Choosing moments to bound the energy of a Möbius ladder with 3 rungs in the attractive Hubbard model

The six sites have one orbital each, and the nine bonds are 1–2–3–4–5–6, 1–4, 1–6, 2–5 and 3–6. The Hamiltonian is H = −t Σ hᵢⱼ + U Σ nᵢ↑nᵢ↓, where hᵢⱼ = Σσ (c†ᵢσ cⱼσ + h.c.) hops along a bond. Here t = 1 and U = −6, so energies are in units of t.

E₀ is the lowest energy of this finite lattice model with six electrons. Which of 12 families of constraints raise a lower bound on it most cheaply?

Bounds are rounded outwards (lower ones down, upper ones up, after a tiny safety margin that can shift even round values). Unless stated otherwise, gaps and percentages come from the printed numbers, and those marked ≤ are rounded up.

The one-electron levels are ±3 and 0 (four times), so six free electrons leave an open shell, with four in the four orbitals at 0, at a total of −6.00. With the interaction, the best determinant found gives E₀ ≤ −20.583291, and a Lanczos vector of spin 0 over 400 determinants gives E₀ ≤ −20.946924. Their difference, 0.363633, serves as the correlation energy.

A ground state makes the matrix ⟨A†B⟩ positive semidefinite for A, B in any list of operators, and has ⟨A†(Σnᵢ − 6)⟩ = 0, so the least ⟨H⟩ under these conditions is a lower bound. The first list has 1, cᵢσ, nᵢ, nᵢ↑nᵢ↓, cᵢ↑cᵢ↓, the spins Sᵢ and their adjoints. Averaging over spin rotations, particle–hole conjugation and the 72 permutations of the sites that preserve H leaves 10 unknown moments, and the bound is −24.000001, which up to rounding is the free value plus U for three pairs. No state has the optimal moments found. They make site 1 empty, single and double with probabilities p₀ = 0.500, p₁ = 0.000 and p₂ = 0.500, for which Cauchy–Schwarz limits √(⟨h₁₂⟩² + ⟨h₁₄⟩² + ⟨h₁₆⟩²) to √(8p₁)(√p₀ + √p₂) = 0.00, yet they have √(0.667² + 0.667² + 0.667²) = 1.16.

At site 1 the equations of motion are
  [c₁↑, H] = −c₂↑ − c₄↑ − c₆↑ − 6n₁↓c₁↑,
  [n₁↓c₁↑, H] = −6n₁↓c₁↑ − (n₁↓c₂↑ − S⁻₁c₂↓ + c†₂↓c₁↑c₁↓) − (n₁↓c₄↑ − S⁻₁c₄↓ + c†₄↓c₁↑c₁↓) − (n₁↓c₆↑ − S⁻₁c₆↓ + c†₆↓c₁↑c₁↓).
They suggest some of these 12 candidates, each taken together with adjoints, spin-rotated images and i ↔ j:
- Hubbard operators: nᵢ↓cᵢ↑ on the 6 sites
- bond hops: c†ᵢσ cⱼσ′ on the 9 bonds
- bond pairs: cᵢσ cⱼσ′ on the 9 bonds
- spin-dressed electrons: Sᶻᵢcⱼ↑ + S⁻ᵢcⱼ↓ on the 9 bonds
- charge-dressed electrons: nᵢcⱼ↑ on the 9 bonds
- pair-dressed holes: c†ⱼ↓cᵢ↑cᵢ↓ on the 9 bonds
- spin-3/2 operators: S⁺ᵢcⱼ↓ on the 9 bonds
- spin-dressed Hubbard operators: Sᶻᵢ(nⱼ↓ − ½)cⱼ↑ + S⁻ᵢ(nⱼ↑ − ½)cⱼ↓ on the 9 bonds
- distant spin dressings: Sᶻᵢcₖ↑ + S⁻ᵢcₖ↓ on the 6 pairs i, k two bonds apart
- distant pair dressings: c†ₖ↓cᵢ↑cᵢ↓ on the 6 pairs i, k two bonds apart
- three-site operators: the spin-½ parts of c†cc, one factor per site, on the 18 connected triples
- two-site density matrices: ρ ⪰ 0 on the 9 bonds

Each round tries every candidate left. The table gives the share of the remaining gap that it closes, and in brackets the moments that it adds. Of those that close at least 2% and a third of the round's largest share, the best per added moment is kept. A row ends when its family is kept. We stop after six rounds. Figures for sets whose bounds aren't printed use unrounded values.

candidate | round 1 | round 2 | round 3 | round 4 | round 5 | round 6
Hubbard operators | 75% (2)
bond hops | 36% (7) | 0% (7) | 0% (7) | 0.2% (7) | 0% (6) | 0% (4)
bond pairs | 0% (4) | 0% (4) | 0% (4) | 0% (4) | 0% (3) | 0% (3)
spin-dressed electrons | 30% (4) | 4% (4) | 0% (5) | 0% (7) | 16% (6) | 32% (4)
charge-dressed electrons | 0% (4) | 18% (4) | 14% (6) | 50% (8)
pair-dressed holes | 0% (3) | 9% (4) | 9% (6) | 23% (8) | 95% (6)
spin-3/2 operators | 0% (4) | 0% (3) | 0% (2) | 0% (2) | 0% (2) | 0% (2)
spin-dressed Hubbard operators | 15% (5) | 7% (4) | 1% (6) | 0.4% (7) | 7% (7) | 35% (8)
distant spin dressings | 0% (3) | 28% (3)
distant pair dressings | 0% (4) | 18% (4) | 12% (5)
three-site operators | 0% (21) | 18% (25) | 19% (29) | 40% (27) | 72% (21) | 99.6% (15)
two-site density matrices | 17% (1) | 0% (0) | 0% (0) | 3% (0) | 0% (0) | 0% (0)

round | added | moments | largest block | seconds for the kept set | E₀ ≥ | gap/correlation energy
1 | Hubbard operators | 12 | 4 | 0.04 | −21.708205 | 209%
2 | distant spin dressings | 15 | 7 | 0.05 | −21.494253 | 151%
3 | distant pair dressings | 20 | 10 | 0.06 | −21.427487 | 132%
4 | charge-dressed electrons | 28 | 15 | 0.05 | −21.185263 | 66%
5 | pair-dressed holes | 34 | 20 | 0.07 | −20.959924 | 3.6%
6 | three-site operators | 49 | 47 | 0.3 | −20.946971 | ≤0.02%

The charge-dressed electrons work together with the distant pair dressings: they raise the bound by 0.079 in round 3, but by 0.242224 in round 4. Once the pair-dressed holes are in, the gain from three-site operators falls from 0.171 to 0.012953.

Here are some uncertified moments of the optima found, beside the symmetry-averaged trial state's.

moment | round 1 | round 2 | round 6 | trial state
⟨n₁↑n₁↓⟩ | 0.454 | 0.457 | 0.452 | 0.452
⟨h₁₂⟩ | 0.596 | 0.562 | 0.521 | 0.521

The mean occupations per one-electron orbital, each rounded on its own, are:

level | round 1 | round 2 | round 6 | trial state
−3.000 | 1.894 | 1.843 | 1.781 | 1.781
0.000 | 1.000 | 1.000 | 1.000 | 1.000
3.000 | 0.106 | 0.157 | 0.219 | 0.219

With the multipliers checked in interval arithmetic, the families kept give −20.946971 ≤ E₀ ≤ −20.946924. For other values of U, here is the bracket with the first list and Hubbard operators, and the share of it that one more family closes.

U | −8 | −2 | 1 | 2 | 4 | 8 | 16
E₀ ≤ | −26.449 | −10.605 | −5.238 | −4.605 | −3.634 | −2.449 | −1.407
E₀ ≥ | −27.212 | −11.083 | −5.521 | −5.083 | −4.325 | −3.212 | −2.001
bond hops | 0% | 0% | 0% | 0% | 0% | 0% | 0%
bond pairs | 0% | 0% | 0% | 0% | 0% | 0% | 0%
spin-dressed electrons | 5% | 2% | 88% | 86% | 78% | 72% | 69%
charge-dressed electrons | 19% | 13% | 4% | 6% | 8% | 12% | 13%
pair-dressed holes | 11% | 3% | 0.4% | 1% | 1% | 2% | 2%
spin-3/2 operators | 0% | 0% | 0% | 0% | 0% | 0% | 0%
spin-dressed Hubbard operators | 7% | 4% | 2% | 4% | 11% | 30% | 64%
distant spin dressings | 24% | 40% | 91% | 92% | 84% | 63% | 37%
distant pair dressings | 15% | 23% | 13% | 10% | 7% | 3% | 0.5%
three-site operators | 16% | 15% | 5% | 10% | 15% | 13% | 7%
two-site density matrices | 0% | 0% | 0% | 0% | 0% | 0% | 0%